The saturation field of the spin-1 Heisenberg chain of linked triangles

Each cell n ∈ ℤ has spins aₙ, bₙ and cₙ of length 1 (ħ = 1), and

H = H₀ − h Sᶻ_total, with H₀ = Σₙ [aₙ·bₙ + bₙ·cₙ + aₙ·cₙ − 0.5 cₙ·aₙ₊₁].

Bracket h_sat, the least h at which the polarized state is a ground state.

Upper bounds are rounded up.

The polarized state has ⟨H₀⟩ = 3 × 1 − 0.5 × 1 = 2.5 per cell. A magnon (one spin lowered by a step) of momentum k costs an eigenvalue of h + T, where the Hermitian matrix T has

T_aa = −1.5, T_bb = −2, T_cc = −1.5, T_ab = 1, T_ac = 1 − 0.5 e^(−ik), T_bc = 1.

With u = cos k, det(h + T) = (h − 3)(h² − 2h + u − 1). The largest root in h is the same at every k (a flat band). Below it a magnon lowers the energy, so h_sat ≥ h₁ = 3.

For each spin let ν = s − Sᶻ and β = S⁺/√(2s). Then, summing the quadratic form over sites, H = const + β†(h + T)β + V, with

V = Σₙ [ν(aₙ)ν(bₙ) + ν(bₙ)ν(cₙ) + ν(aₙ)ν(cₙ) − 0.5 ν(cₙ)ν(aₙ₊₁) + (h − 1.5) ν(aₙ)(ν(aₙ) − 1)/2 + (h − 2) ν(bₙ)(ν(bₙ) − 1)/2 + (h − 1.5) ν(cₙ)(ν(cₙ) − 1)/2].

At h = 3, with |A|² = A†A, β†(h + T)β = Σₙ [(1/2) |a⁺ₙ + b⁺ₙ + c⁺ₙ|² + (1/4) |c⁺ₙ − a⁺ₙ₊₁|²]. Magnons attract through ν(cₙ)ν(aₙ₊₁), so h₁ might not suffice.

From above, H is the sum of the translates of

K = a₁·b₁ + b₁·c₁ + a₁·c₁ − (1/2) c₁·a₂ − h[(1/2) (aᶻ₁ + aᶻ₂) + bᶻ₁ + cᶻ₁],

whose polarized state lies below all its states with 1, 2, 3 and 4 magnons beyond h ≈ 4.9635, 4.450, 2.867 and 2.128 respectively (no larger number needs more than the highest of these), so h_sat ≤ 4.964. Adding to K the best terms that cancel between translates gives 3.00001.

So 3 ≤ h_sat ≤ 3.00001, which is within 0.00001 of h₁. The upper bound comes from K with the best terms added, by a separate certificate that is not printed.

With coupling g on cₙ·aₙ₊₁, the cluster a₁…c₂ confirms each h₁ as h_sat to 0.00001:

g | h₁ | reached at
each of −0.25, −0.75, −1, −1.5 and −2 | 3 | every k